Completing the square for H₇⁶⁺ as a capped trigonal antiprism

Nuclei 1–3 (charge 1) are at height z = 0.75, 0.9 from the z axis, at azimuths 0°, 120° and 240°; nuclei 4–6 (charge 1) are at height z = −0.75, 0.9 from the z axis, at azimuths 60°, 180° and 300°; nucleus 7 (charge 1) is at (0,0,2.55). They are held fixed. An electron in ℝ³, at distances r₁, …, r₇ from them, has H = −½Δ − 1/r₁ − … − 1/r₇ in atomic units. We bound its ground energy E from below by an inequality that holds point by point.

Bounds are rounded outwards (lower ones down, upper ones up). Gaps, and the percentages of them closed, come from the printed numbers.

For any real vector field F, ‖∇ψ + Fψ‖² ≥ 0 shows that E is at least the infimum of W = V + ½div F − ½|F|², V being H's potential. With unit vectors uᵢ pointing away from the nuclei, div uᵢ = 2/rᵢ. So F = u₁ + u₂ + u₃ + u₄ + u₅ + u₆ + u₇ cancels V exactly, but reaches |F| = 7 far away and proves only E ≥ −24.5.

The point group C₃v makes the sites within {1–3} and {4–6} equivalent. The distances are
site | to 1 | to 2 | to 3 | to 4 | to 5 | to 6 | to 7
1 | 0 | 1.56 | 1.56 | 1.75 | 2.34 | 1.75 | 2.01
4 | 1.75 | 1.75 | 2.34 | 0 | 1.56 | 1.56 | 3.42
7 | 2.01 | 2.01 | 2.01 | 3.42 | 3.42 | 3.42 | 0

Keep those cusps but let F = Σ fᵢuᵢ weaken with tᵢ = rᵢ/(rᵢ + 1.5). Then V + ½div F = Σ [(fᵢ − Zᵢ)/rᵢ + ½uᵢ·∇fᵢ], Zᵢ being the charges. Tuning the coefficients, and then searching among round ones nearby, gives
f₁ = 1 − 2.4t₁ − 1.7t₁² + 1.7t₁(t₂+t₃) + 1.2t₁(t₄+t₆) − 0.7t₁t₅ + 1.1t₁t₇,
f₄ = 1 − 1.6t₄ − 3.2t₄² + 0.6t₄(t₁+t₂) − 0.8t₄t₃ + t₄(t₅+t₆) + 0.3t₄t₇,
f₇ = 1 − 1.8t₇ − 2.1t₇² − 0.8t₇(t₁+t₂+t₃) + 0.6t₇(t₄+t₅+t₆),
and the others by symmetry. Far away every t is 1, so Σ fᵢ = 3×3.1 + 3×(−1.1) + (−3.5) = 2.5 and W = −3.125. At some nearer points, in floating point, with W from the two rounded columns before it:
point | all tᵢ | all fᵢ | V + ½div F | ½F² | W
centroid | 0.39 0.39 0.39 0.49 0.49 0.49 0.59 | 0.90 0.90 0.90 0.10 0.10 0.10 −0.85 | −4.481 | 9×10⁻⁶ | −4.481
midway 1–2 | 0.34 0.34 0.47 0.51 0.56 0.56 0.55 | 0.97 0.97 0.79 0.02 −0.09 −0.09 −0.61 | −4.108 | 0.263 | −4.371
midway 4–5 | 0.56 0.51 0.56 0.34 0.34 0.47 0.69 | 0.98 0.94 0.98 0.49 0.49 0.07 −1.66 | −3.934 | 0.439 | −4.373
midway 1–4 | 0.37 0.48 0.54 0.37 0.54 0.48 0.64 | 1.02 0.90 0.89 0.45 −0.07 0.09 −1.19 | −3.926 | 0.434 | −4.360
midway 1–7 | 0.40 0.50 0.50 0.63 0.65 0.63 0.40 | 1.04 0.91 0.91 −0.30 −0.31 −0.30 −0.05 | −3.449 | 0.869 | −4.318
At a nucleus W stays finite, but can depend on the direction of approach: −3.92 ± 0.34 at 1, −4.00 ± 0.31 at 4 and −4.38 ± 0.0008 at 7. The lowest value that a search finds is −4.501, at the distances 1.9, 1.9, 2.6, 0.27, 1.8, 1.8, 3.6 from the nuclei. Points prove nothing between them, so interval arithmetic covers space, up to symmetry, with about 70000 boxes, and proves W ≥ −4.51 in all of them and beyond. Hence E ≥ −4.51.

W is concave in the coefficients, so tuning them is a convex problem. The proved floors below come from unrounded coefficients, tuned with a penalty on their size and a margin far away to spare boxes; the last column is the optimum without those, on sample points and uncertified. If ten million boxes give no proof, the penalty is raised, and the table counts only the last try. Gaps are measured from the top of −4.3500 ≤ E ≤ −4.3475, which 14 Sturmian shells give in 2.0 s.
terms in fᵢ | coefficients | E ≥ | gap/(−E) | boxes | time | optimum
tᵢ | 3 | −6.21 | 43% | 2000 | 0.6 s | −6.15
up to tᵢ² | 6 | −5.88 | 35% | 30000 | 0.6 s | −5.83
up to tᵢ⁴ | 12 | −4.75 | 9.3% | 40000 | 0.8 s | −4.72
up to tᵢ², tᵢtⱼ | 16 | −4.46 | 2.6% | 300000 | 4.8 s | −4.45
up to tᵢ³, tᵢtⱼ | 19 | −4.412 | 1.5% | 1000000 | 17 s | −4.410
up to tᵢ⁴, tᵢtⱼ, tᵢ²tⱼ, tᵢtⱼ² | 42 | −4.368 | 0.47% | 5000000 | 48 s | −4.363

From the optimum −5.83, two more powers of tᵢ close 75% of the gap, and the products tᵢtⱼ instead close 93%. Leaving out one product and its symmetric partners lowers the optimum −4.45 to −4.49 for t₁t₄ (1.75 apart) and −4.49 for t₁t₅ (2.34 apart), but widens the fourth row's optimal gap by under a fifth for t₁t₂ (1.56 apart), t₁t₇ (2.01 apart), t₄t₅ (1.56 apart) or t₄t₇ (3.42 apart).